A pentagon in the magnetic field B = 0.6

The vertices are (7, 0), (9, 2), (5, 5), (1, 5) and (0, 2). Bound the lowest eigenvalue λ₁ of the continuum (−i∇ − A)², with curl A = B and hard walls.

Bounds, including that on |A|, are rounded outwards (lower ones down, upper ones up). Percentages come from the printed bounds.

The flux is 0.6×28.5/2π = 2.72 quanta. Take A = B(−0.1x − 0.7y + 2.3, 0.3x + 0.1y − 1.6).

corner | A/B | squared
(7, 0) | (1.6, 0.5) | 2.81
(9, 2) | (0, 1.3) | 1.69
(5, 5) | (−1.7, 0.4) | 3.05
(1, 5) | (−1.3, −0.8) | 2.33
(0, 2) | (0.9, −1.4) | 2.77

So |A| ≤ 1.75B, and by the triangle inequality no √λₙ moves faster than 1.75 per unit of B. If the bound so carried for level n exceeds Ritz value n − 1, Lehmann–Goerisch restores tight lower bounds below n. Each step thus spends at least one level. At B = 0, where Lehmann–Goerisch starts the chain from Liu's bound on a higher level, 0.83960 ≤ λ₁ ≤ 0.83962. Each row carries one bound to the next field, checks it against the Ritz value below it, and encloses λ₁ there.

at the old B | new B | carried bound | Ritz | λ₁
λ₁₆ ≥ 8.879 | 0.025 | (√8.879 − 0.04375)² ≥ 8.620 | λ₁₅ ≤ 8.521 | 0.8398 to 0.8399
λ₁₅ ≥ 8.465 | 0.04 | (√8.465 − 0.02625)² ≥ 8.312 | λ₁₄ ≤ 8.251 | 0.8402 to 0.8403
λ₁₄ ≥ 8.186 | 0.11 | (√8.186 − 0.1225)² ≥ 7.500 | λ₁₃ ≤ 7.433 | 0.8441 to 0.8442
λ₁₃ ≥ 7.413 | 0.13 | (√7.413 − 0.035)² ≥ 7.223 | λ₁₂ ≤ 7.171 | 0.8459 to 0.8460
λ₁₂ ≥ 7.129 | 0.225 | (√7.129 − 0.16625)² ≥ 6.268 | λ₁₁ ≤ 6.237 | 0.8585 to 0.8586
λ₁₁ ≥ 6.196 | 0.235 | (√6.196 − 0.0175)² ≥ 6.109 | λ₁₀ ≤ 6.045 | 0.8603 to 0.8604
λ₁₀ ≥ 6.030 | 0.265 | (√6.030 − 0.0525)² ≥ 5.774 | λ₉ ≤ 5.748 | 0.8659 to 0.8660
λ₉ ≥ 5.719 | 0.365 | (√5.719 − 0.175)² ≥ 4.912 | λ₈ ≤ 4.855 | 0.8892 to 0.8893
λ₈ ≥ 4.847 | 0.445 | (√4.847 − 0.14)² ≥ 4.250 | λ₇ ≤ 4.234 | 0.9131 to 0.9132
λ₇ ≥ 4.214 | 0.475 | (√4.214 − 0.0525)² ≥ 4.001 | λ₆ ≤ 3.981 | 0.9232 to 0.9233
λ₆ ≥ 3.977 | 0.585 | (√3.977 − 0.1925)² ≥ 3.246 | λ₅ ≤ 3.216 | 0.9654 to 0.9655
λ₅ ≥ 3.212 | 0.6 | (√3.212 − 0.02625)² ≥ 3.118 | λ₄ ≤ 2.926 | 0.971786 to 0.971797

After 12 steps with 636 quintic functions (1.7 s), 0.971786 ≤ λ₁ ≤ 0.971797, a width of 0.0083% of the magnetic shift, which is about 0.971797 − 0.83960 = 0.132197. Also 1.432 ≤ λ₂ ≤ 1.433 and 2.067 ≤ λ₃ ≤ 2.068. The Landau bound λ₁ ≥ B reaches 62% of λ₁, and the diamagnetic bound, which is the field-free 0.83960, reaches 86%. Uncertified, the field-free state has the position covariance C ≈ [1.57, −0.327; −0.327, 0.598], so its shift B² det C/tr C ≈ 0.138 in the best linear gauge is 1.04 times the true one.